Bound states of a waveguide junction with three leads

· · · A · · ·
· · B C D E ·
← F G H · I J
· K L · · · ↓
← M · · · · ·

A to M are unit squares. Each arrow continues its row or column to infinity. With hard walls, bound the eigenvalues λₙ of −∇² below the continuum.

Bounds are rounded outwards (lower ones down, upper ones up). Gaps and binding energies come from the printed numbers.

The leads are 1 wide, so the continuum's edge is π² = 9.869604. Cutting off the leads and separating these pieces, with Neumann conditions on all sides that aren't entirely wall, can only lower any level that lies below the edge:

piece | size | hard on | levels/π²
A | 1×1 | left, right, top | too high: 1 + (1/2)² = 5/4
BGL, FKM | 1×3 | bottom, top | 0 + (1/3)² = 1/9; 0 + (2/3)² = 4/9; too high: 0 + 1 = 1
CH | 1×2 | bottom | 0 + (1/4)² = 1/16; 0 + (3/4)² = 9/16; too high: 1 + (1/4)² = 17/16
D | 1×1 | bottom, top | too high: 0 + 1 = 1
E | 1×1 | right, top | (1/2)² + (1/2)² = 1/2; too high: (1/2)² + (3/2)² = 5/2
IJ | 2×1 | left, right | (1/2)² + 0 = 1/4; too high: 1 + 0 = 1

With eight values below 1, at most eight levels lie there. Hard walls around BCGH (2×2, with 1/2) prove at least one.

Cut each lead off. A hard wall at the cut raises the levels. A Robin wall with the coefficient κ = √(t − ε), where t is that lead's threshold, can only lower any level that lies below the energy ε. With ε at the edge, finite elements (Lehmann–Goerisch from below, Ritz from above) bracket the count:

lead kept, in widths | Robin levels ≥ | hard levels ≤ | count | time
0 | 3.348, 4.777, 7.514, 7.744, 8.467, 9.684, 10.08 | 3.500, 5.092, 8.171, 8.727, 10.81 | 4 to 6 | 0.5 s
1/2 | 3.433, 4.930, 7.913, 8.141, 8.960, 9.786, 10.07 | 3.444, 4.960, 8.028, 8.390, 9.768, 10.57 | 5 to 6 | 0.5 s
3/2 | 3.437, 4.945, 7.969, 8.247, 9.166, 9.813, 9.999 | 3.439, 4.946, 7.978, 8.269, 9.301, 10.09 | 5 to 6 | 0.7 s

Putting ε at each level gives the lower bounds below, and trial tails that decay at the rate κ give the upper ones. Binding is the edge minus the upper bound.

n | κ | lower | upper | binding/edge | gap/binding
1 | 2.535 | 3.43803 | 3.43808 | 65.2% | 0.00078%
2 | 2.218 | 4.94531 | 4.94536 | 49.9% | 0.0010%
3 | 1.376 | 7.97317 | 7.97345 | 19.2% | 0.015%
4 | 1.269 | 8.25770 | 8.25813 | 16.3% | 0.027%
5 | 0.8031 | 9.22417 | 9.22434 | 6.54% | 0.026%
6 | 0.1382 | 9.85025 | 9.85048 | 0.19% | 1.2%

So exactly six levels lie below the edge, and the hard walls miss one. The maps give the trial probabilities in percent (uncertified), with the sign of ψ, or ± where both signs matter.

n = 1, with under 1% in the leads:
 ·  · <1  ·  ·  ·
 · 11 13 <1 <1  ·
11 35 11  · <1 <1
 9 10  ·  ·  ·  ·
<1  ·  ·  ·  ·  ·

n = 2, with 1% in the leads:
  ·   ·  +1   ·   ·   ·
  ·  +9 +26  +2  <1   ·
−14  ±8  +9   ·  <1  <1
−18 −11   ·   ·   ·   ·
 −1   ·   ·   ·   ·   ·

n = 3, with 3% in the leads:
  ·   ·  +3   ·   ·   ·
  ·  ±2 +19 +10 +10   ·
 ±2 −15  ±2   · +11  +6
+11  ±1   ·   ·   ·   ·
 +5   ·   ·   ·   ·   ·

n = 4, with 7% in the leads:
  ·   ·  −2   ·   ·   ·
  ·  ±1  −8  ±2 +14   ·
 <1  +7  ±1   · +27 +20
 −6  ±1   ·   ·   ·   ·
 −4   ·   ·   ·   ·   ·

n = 5, with 28% in the leads:
  ·   ·  −1   ·   ·   ·
  ·  +1  −5  −2  <1   ·
−18  ±3  +2   ·  <1  +1
±10  +1   ·   ·   ·   ·
+28   ·   ·   ·   ·   ·

n = 6, with 69% in the leads:
 ·  · <1  ·  ·  ·
 · −1 ±1 +4 +6  ·
−5 ±2 <1  · ±1 −5
±1 +4  ·  ·  ·  ·
−1  ·  ·  ·  ·  ·